Exactly solvable pieces for the spin-3/2 Heisenberg model on the columnar dimer square lattice, J = (1, 3/4, 1/3)

Spins 3/2 sit on the infinite columnar dimer square lattice. Its 2D cell has two sites (A1, A2), and A2(−1,0) is A2 shifted by (−1,0) cells. Each cell's four bonds form three symmetry classes:
class 1, J₁ = 1: A1–A2 (making dimers)
class 2, J₂ = 3/4: A1–A2(−1,0) (making dimers)
class 3, J₃ = 1/3: A1–A1(0,1), A2–A2(0,1) (making chains)
H = Σ J Sᵢ·Sⱼ counts each bond once, with ħ = 1. Bound the ground-state energy per site, e.

Decimal bounds are rounded outwards (lower ones down, upper ones up). Gaps and percentages come from the printed numbers.

Let cₖ be the mean of ⟨S·S⟩ over class k. The classes have 1/2, 1/2 and 1 bonds per site, so e = (1/2)c₁ + (3/8)c₂ + (1/3)c₃. An operator inequality on a small piece, averaged over its symmetry copies, constrains c₁, c₂ and c₃ in any state. Minimizing e under such constraints gives a lower bound. A piece's sites are numbered as listed, and a sum of spins shares its letter with its quantum number.

Single bonds allow −15/4 ≤ c₁, c₂, c₃ ≤ 9/4, so e ≥ −145/32, with the optimum c = (−15/4, −15/4, −15/4).

Stars.
(a) On the two-arm star {A1, A2, A2(−1,0)}, K = S₂+S₃ and T = S₁+K give S₁·K = (1/2)T(T+1) − (1/2)K(K+1) − 15/8, with minimum −6 at (K, T) = (3, 3/2) (next −9/2 at (2, 1/2), then −7/2 at (3, 5/2)). Its bonds 1–2 (class 1) and 1–3 (class 2) give c₁ + c₂ ≥ −6, which the last optimum's −15/2 violates.
(b) On the three-arm star {A1, A2, A1(0,1), A1(0,−1)}, K = S₂+S₃+S₄ and T = S₁+K give S₁·K = (1/2)T(T+1) − (1/2)K(K+1) − 15/8, with minimum −33/4 at (K, T) = (9/2, 3) (next −27/4 at (7/2, 2), then −21/4 at (5/2, 1)). Its bonds 1–2 (class 1) and 1–3, 1–4 (class 3) give c₁ + 2c₃ ≥ −33/4, which the last optimum's −45/4 violates.
(c) The three-arm star {A1, A2, A1(0,1), A2(−1,0)} has the levels of (b). Its bonds 1–2 (class 1), 1–4 (class 2) and 1–3 (class 3) give c₁ + c₂ + c₃ ≥ −33/4, which the last optimum's −45/4 violates.
By (a), (b) and (c), e = (7/24)(c₁ + c₂) + (1/8)(c₁ + 2c₃) + (1/12)(c₁ + c₂ + c₃) ≥ −7/4 − 33/32 − 11/16 = −111/32, now at c = (−15/4, −9/4, −9/4).

Complete multipartite pieces.
(d) On the square {A1, A2(0,1), A2, A1(0,1)} (opposite corners first), K = S₁+S₂, L = S₃+S₄ and T = K+L give K·L = (1/2)T(T+1) − (1/2)L(L+1) − (1/2)K(K+1), with minimum −12 at (K, L, T) = (3, 3, 0) (next −11 at (3, 3, 1)). Its bonds 1–3, 2–4 (class 1) and 1–4, 2–3 (class 3) give 2c₁ + 2c₃ ≥ −12, which the last optimum's −12 just meets.
They gain nothing, as c = (−15/4, −9/4, −9/4) still satisfies both inequalities kept for these pieces. The other is 2c₂ + 2c₃ ≥ −12, from equal weights on the square {A1, A2(−1,1), A1(0,1), A2(−1,0)} (opposite corners first).

Trial states give upper bounds.
Put A2 down and A1 up, reversing with each step along the second axis. Then 1 of 1, 1 of 1 and 2 of 2 bonds are antiparallel, so c = (−9/4, −9/4, −9/4) and e ≤ −87/32 = −2.71875.
On each antiparallel bond of class 1 or 2, with i up and j down, now apply exp(−2iθ SˣᵢSʸⱼ), and write s = sin θ, u = cos θ. These gates commute, and a partner of spin S shortens a site's mean spin by u^(2S). Summing 2S over a site's partners gives m = 6. With g = uᵐ⁻¹, a gated bond's ⟨S·S⟩ is multiplied by gᵢgⱼ + s(gᵢ + gⱼ), and any other's by u^(2S) for each partner that its ends don't share:
  c₁ = −(9/4)u¹⁰ − (9/2)su⁵
  c₂ = −(9/4)u¹⁰ − (9/2)su⁵
  c₃ = −(9/4)u¹²
At s = 0.13, c ≈ (−2.6268, −2.6268, −2.0313) and e ≤ −2.9755.

Each row keeps the pieces above it, except in the last column. Gaps run from the exact fractions above to the −2.9755 of the gated state, relative to its magnitude.
pieces added | inequalities kept for these pieces (the strongest for each left side) | e ≥ | gap | e ≥ from these and single bonds
single bonds | 6 | −4.5313 | 52% | −4.5313
stars | 8 | −3.4688 | 17% | −3.4688
complete multipartite pieces | 2 | −3.4688 | 17% | −4.0313
The last column also rests on:
  for complete multipartite pieces, e = (1/6)c₁ + (3/8)c₂ + (1/6)(2c₁ + 2c₃) ≥ −5/8 − 45/32 − 2 = −129/32
Of the inequalities kept in all rows together, five aren't printed above, as no bound in the table needs them.

So −3.4688 ≤ e ≤ −2.9755. The gated state leaves slack 0.7464 in (a), 1.5606 in (b) and 0.9651 in (c). Multiplied by 7/24, 1/8 and 1/12, that is 44%, 40% and 16% of the gap of 0.4933. With e ≤ −2.9755, single bonds and the lettered inequalities force c₁ ≤ −0.638; c₂ ≤ −0.934; c₃ ≤ −0.770.

Varying J₂ alone needs no new inequality. The bound is then a broken line:
J₂ | optimal c | e ≥
0 to 1 | (−15/4, −9/4, −9/4) | −21/8 − (9/8)J₂
1 to 2 | (−9/4, −15/4, −9/4) | −15/8 − (15/8)J₂